Free energy of the spin-½ transverse-field Ising ferromagnet on the triangular lattice with two types of bond at T = 2

The infinite triangular lattice has sites A and B in each cell (x,y). With a bare letter meaning cell 0, the bonds of type 1 are the translates of A–A(0,1), A–B, A–B(0,−1) and B–B(0,1); those of type 2 are the translates of A–B(−1,0) and A–B(−1,−1). Each site has Pauli matrices X, Y, Z, and H is the sum of −XᵢXⱼ over bonds of type 1, −(1/2) XᵢXⱼ over bonds of type 2 and −2 Zᵢ over sites. Bound f = −T ln tr e^(−H/T) per site.

Bounds are rounded outwards (lower ones down, upper ones up). Gaps and their scale Δ come from the printed numbers, and Δ is rounded up.

Cover the lattice with copies of a tile of N sites. The product of their Gibbs states gives Nf ≤ −T ln tr e^(−H_tile/T) + ⟨cut bonds⟩ (Gibbs–Bogoliubov).

The tile 1 = A, 2 = B has these levels.
even number of ↓: on ↑↑, ↓↓, [−4, −1; −1, 4] gives −√17, √17
odd number of ↓: on ↑↓, ↓↑, [0, −1; −1, 0] gives −1, 1
The trace is e^(2.062) + e^(1/2) + e^(−1/2) + e^(−2.06) ≈ 10.24, and the cut bonds average zero, so f ≤ −2.3263.

The tile 1 = A(0,−1), 2 = B(0,−1), 3 = A, 4 = B, repeated by (1,0) and (0,2), has these levels.
even number of ↓: the characteristic polynomial has the factor E⁴ − 2E³ − 76E² + 178E − 5, and the levels are −8.857, −3, −1, 0.028, 1 (×2), 2.338, 8.490
odd number of ↓: the characteristic polynomial has the factor E⁴ + 2E³ − 48E² − 34E + 271, and the levels are −7.259, −√17, −3, −2.838, 2.249, √17, 5, 5.848
With them unrounded, the trace is e^(4.43) + e^(3.63) + e^(2.06) + 2e^(3/2) + e^(1.42) + … ≈ 147.21, so f ≤ −2.4959.

These are the bounds from the tiles found to keep the most squared coupling, with times that leave out that search.
N | bonds kept | f ≤ | time
2 | 1 of 6 | −2.3263 | <0.01 s
4 | 5 of 12 | −2.4959 | <0.01 s
6 | 9 of 18 | −2.5644 | <0.01 s
8 | 13 of 24 | −2.5996 | 0.02 s
10 | 17 of 30 | −2.6208 | 0.2 s

Now order the sites by y, then x, then letter. Give each a shield, a few earlier sites, and let h be its bonds to earlier sites plus its field. By strong subadditivity, f is at least the mean over sites of ⟨h⟩ − T[S(site and shield) − S(shield)]. Each term alone is at least −T ln λmax(R), where R is e^(−h/T) traced over the site.
A has the earlier neighbours B(−1,0), B(0,−1), A(0,−1), B(−1,−1), and R has eigenvalues 3.086 (×4), 3.386 (×6), 4.356 (×4), 6.231 (×2).
B has the earlier neighbours A, B(0,−1), and R has eigenvalues 3.086 (×2), 4.356 (×2). Its shield then grows by B(1,−1), B(−1,0).
So −ln(6.231 × 4.356) gives f ≥ −3.31. The Markov entropy decomposition instead minimizes that mean over density matrices that agree wherever their images under H's symmetries overlap, with shields grown to k sites. Its gap to the best tiling's f ≤ −2.6208 is given relative to Δ = 1.57, the most that the best lower bound lets f lie below −T ln 2.
k | unknown averages | f ≥ | gap/Δ | time
2 | 218 | −2.9948 | 24% | 0.4 s
3 | 256 | −2.9846 | 23% | 0.4 s
4 | 432 | −2.9536 | 21% | 0.8 s

These are some uncertified averages in the density matrices that attain those bounds, with a dash where none of them holds the sites.
average | k = 2 | k = 3 | k = 4
⟨XX⟩ on A, A(0,1) | 0.694 | 0.701 | 0.726
⟨XX⟩ on A, B | 0.720 | 0.720 | 0.734
⟨XX⟩ on A, B(−1,0) | 0.691 | 0.695 | 0.715
⟨Z⟩ on A | 0.449 | 0.440 | 0.441
⟨XX⟩ on B(−1,0), B(0,−1) | 0.722 | 0.710 | 0.711
⟨XX⟩ on B(−1,0), A(0,−1) | 0.804 | 0.810 | 0.805
⟨XX⟩ on B(0,−1), B(−1,−1) | 0.786 | 0.791 | 0.700
⟨XX⟩ on A, B(1,−1) | – | 0.772 | 0.782

With translations as the only lattice symmetry, k = 3 gives −2.9906. For comparison, the high-temperature series −T ln 2 − (25/8)T⁻¹ − (5/4)T⁻² + (577/192)T⁻³ is no bound. It is set beside the bounds on f here.
T | k = 3 ≥ | tiles ≤ | series
8 | −6.008 | −5.907 | −5.949
4 | −3.683 | −3.480 | −3.585
2 | −2.985 | −2.620 | −2.886
1 | −2.910 | −2.425 | −2.063
1/2 | −2.910 | −2.382 | 12.445